Two-electron density-matrix bounds for SiCl₂⁻ with Si–Cl1 at 3.8 Å, (5e, 5o)

The model geometry is C2v, with these bond lengths in Å: each Si–Cl 2.23. Angle: Cl1–Si–Cl2 99°. From there Si–Cl1 is set to 3.8 Å, the pieces moving rigidly. H is the Coulomb Hamiltonian of 5 electrons in the 5 natural orbitals of a ²A″ CASSCF/def2-SVP solution, with 22 inner orbitals (17 a′, 5 a″) kept full. This finite model is defined by its integrals in double precision, and its lower bounds say nothing about the continuum.

Orbitals (Cs labels; main atomic weights; outer means beyond the valence shells):
1 (a′): on Cl1; Cl1 3p 73%, Cl1 3s 23%
2 (a′): σ(Si–Cl2); Cl2 3p 67%, Si 3p 24%
3 (a″): Si 3pπ
4 (a′): σ*(Si–Cl2); Si 3p 56%, Cl2 3p 18%, non-valence 16%
5 (a′): outer

The determinant Φ with occupations |22100⟩ and unpaired spins up lies at −1207.5715 hartree. E is H's lowest doublet eigenvalue, in millihartree (mEh) from there, and −E will be called the correlation energy. How closely does each positivity condition bound E, and what does it forbid?

Energy bounds are rounded outwards (lower ones down, upper ones up). The gaps and percentages that follow come from the printed numbers, and are rounded up where marked ≤ and down where marked ≥.

⟨H⟩ is linear in the one- and two-electron density matrices (the moments), so its minimum under conditions that every state obeys is a lower bound, here certified in interval arithmetic. The minimizing moments are called the optimum. With annihilators a, occupations n = a†a and their total N, ⟨B†B⟩ ≥ 0 for any linear combination B of monomials aa (D), a†a† (Q) or a†a (G). For aaa (T1) or a†aa (T2), the three-electron terms cancel in ⟨B†B + BB†⟩ ≥ 0. With S_z = S = 1/2, the sum rules are ⟨X(N↑ − 3)⟩ = ⟨X(N↓ − 2)⟩ = ⟨XS₊⟩ = 0 for X = 1 or a†a. They fix 3 ↑↑, 6 ↑↓ and 1 ↓↓ electron pairs, and 1, 6 and 3 hole pairs. The 273 distinct moments fill blocks of these sizes.
operators | A′ | A″
D, Q, ΔS_z = 0 | 17 | 8
D, Q, ΔS_z = ±1 | 6 | 4
G, ΔS_z = 0 | 34 | 16
G, ΔS_z = ±1 | 17 | 8
T1, ΔS_z = ±1/2 | 28 | 22
T1, ΔS_z = ±3/2 | 4 | 6
T2, ΔS_z = ±1/2 | 104 | 71
T2, ΔS_z = ±3/2 | 28 | 22

H couples Φ by V = 113 mEh to a function with occupations |20120⟩ that lies Δ = 1329 above it, so those two alone reach about Δ/2 − √(V² + Δ²/4) = −9.5. Full CI (35 ²A″ functions) gives a state Ψ with the leading weights |22100⟩ 0.988, |20120⟩ 0.0071, |02102⟩ 0.0043, |21110⟩ 0.00030 and occupations 1.991, 1.985, 1.000, 0.015, 0.009. Ψ proves E ≤ −17.4319 and is numerically exact, so a lower bound's gap to that is its own slack. Among cheaper upper bounds, CISD (26 functions) gives −17.333 and CISDT (34 functions) gives −17.337, with excitations counted by orbital occupations.

In the ladder, Pauli caps each spin orbital at one electron. An eigenvalue is the least value of a condition's mean square over B with coefficients of norm 1, and the last column has those below −10⁻⁵ of the next two conditions, at each optimum.
conditions | E ≥ | gap | gap over −E | seconds | eigenvalues
D | −1575 | 1557.5681 | 8935% | 0.02 | Q −1.5, G −3.8
D+Pauli | −898 | 880.5681 | 5051% | 0.03 | Q −1.0, G −2.0
DQ | −21.84 | 4.4081 | 25% | 0.04 | G −0.034, T1 −0.015
DG | −17.4431 | 0.0112 | 0.064% | 0.06 | Q −0.0054, T1 −0.0053
DQG | −17.4386 | 0.0067 | 0.038% | 0.07 | T1 −0.00004, T2 −0.00006
DQG+T1 | −17.4328 | 0.0009 | 0.0052% | 0.1 | –
DQG+T2 | −17.4320 | 0.0001 | ≤ 0.00058% | 0.6 | –
DQG+T1+T2 | −17.4320 | 0.0001 | ≤ 0.00058% | 0.7 | –

D alone lets orbital 2 [σ(Si–Cl2)] hold 2.47 electrons, and Pauli closes 43% of the D gap.

The D+Pauli optimum violates Q, for example on orbital 2 [σ(Si–Cl2)]. For B = a†₂↑a†₂↓, B†B = (1−n₂↑)(1−n₂↓) = 1 − n₂↑ − n₂↓ + n₂↑n₂↓ has the mean 0.007 in Ψ, but −0.960 in that optimum. In all, Q closes 99.5% of the D+Pauli gap. Imposing this inequality alone gives E ≥ −537, or 41% of the gain from Q.

The DQ optimum violates G, for example on orbital 2 [σ(Si–Cl2)]. For B = a†₂↑a₂↓, B†B = (1−n₂↑)n₂↓ = n₂↓ − n₂↑n₂↓ has the rounded mean 0.000 in Ψ, but −0.003 in that optimum. In all, G closes 99.8% of the DQ gap. Imposing this inequality alone gives E ≥ −20.58, or 29% of the gain from G.

The DG optimum violates Q, for example on orbitals 1 [on Cl1], 2 [σ(Si–Cl2)] and 4 [σ*(Si–Cl2)]. Take B₁ = a†₄↑a†₄↓, B₂ = a†₂↑a†₂↓ and B₃ = a†₁↑a†₁↓.
rounded mean of | Ψ | DG
B₁†B₁ = (1−n₄↑)(1−n₄↓) = 1 − n₄↑ − n₄↓ + n₄↑n₄↓ | 0.9925 | 0.9925
B₂†B₂ = (1−n₂↑)(1−n₂↓) = 1 − n₂↑ − n₂↓ + n₂↑n₂↓ | 0.0071 | 0.0071
B₃†B₃ = (1−n₁↑)(1−n₁↓) = 1 − n₁↑ − n₁↓ + n₁↑n₁↓ | 0.0043 | 0.0043
B₁†B₂ = a₄↓a₄↑a†₂↑a†₂↓ = a†₂↑a†₂↓a₄↓a₄↑ | −0.0840 | −0.0840
B₁†B₃ = a₄↓a₄↑a†₁↑a†₁↓ = a†₁↑a†₁↓a₄↓a₄↑ | −0.0004 | −0.0030
B₂†B₃ = a₂↓a₂↑a†₁↑a†₁↓ = a†₁↑a†₁↓a₂↓a₂↑ | 0.0000 | −0.0051
For B = B₁ + 8B₂ + 5B₃, the last column gives ⟨B†B⟩ = 0.9925 + 64×0.0071 + 25×0.0043 − 16×0.0840 − 10×0.0030 − 80×0.0051 = −0.2276, against 0.2064 in Ψ. In all, Q closes 40% of the DG gap. Imposing this 3×3 block alone gives E ≥ −17.4423, or 18% of the gain from Q. All of Q on these 3 orbitals gives E ≥ −17.4422, or 20% of that gain.

The DQG optimum violates T1, for example on orbitals 1 [on Cl1], 2 [σ(Si–Cl2)] and 5 [outer]. For B = a₅↑a₂↓a₁↓ (braces are anticommutators), {B†, B} = n₁↓n₂↓n₅↑ + (1−n₁↓)(1−n₂↓)(1−n₅↑) = 1 − n₁↓ − n₂↓ − n₅↑ + n₁↓n₂↓ + n₁↓n₅↑ + n₂↓n₅↑ has the mean 0.000003 in Ψ, but −0.000013 in that optimum. In all, T1 closes 87% of the DQG gap. Imposing this inequality alone gains next to nothing. All of T1 on these 3 orbitals gives E ≥ −17.4372, or 24% of the gain from T1.

T2 closes 99% of the DQG gap. Its eigenvalue −0.00006 at that optimum belongs to B = 0.49 a†₄↑a₅↑a₁↓ − 0.44 a†₅↑a₄↑a₂↓ + 0.27 n₄↑a₂↓ + 0.24 n₂↓a₁↓ − 0.24 n₅↑a₂↓ + …

The optima's moments, here and above, are uncertified. In this selection, n with no arrow counts both spins.
rounded mean of | Ψ | DQG+T1+T2 | DQG+T1 | DQG | DQ
n₁ | 1.991 | 1.991 | 1.991 | 1.991 | 1.989
n₂ | 1.985 | 1.985 | 1.985 | 1.985 | 1.989
n₃ | 1.000 | 1.000 | 1.000 | 1.000 | 1.000
n₄ | 0.015 | 0.015 | 0.015 | 0.015 | 0.011
n₅ | 0.009 | 0.009 | 0.009 | 0.009 | 0.011
a†₄↑a†₄↓a₂↓a₂↑ | −0.084 | −0.084 | −0.084 | −0.084 | −0.092
a†₅↑a†₅↓a₁↓a₁↑ | −0.065 | −0.065 | −0.065 | −0.065 | −0.092

So −17.4320 ≤ E ≤ −17.4319. CISD provably holds at least 17.333/17.4386 ≥ 99.3% of the correlation energy by DQG, and 17.333/17.4320 ≥ 99.4% by DQG+T1+T2.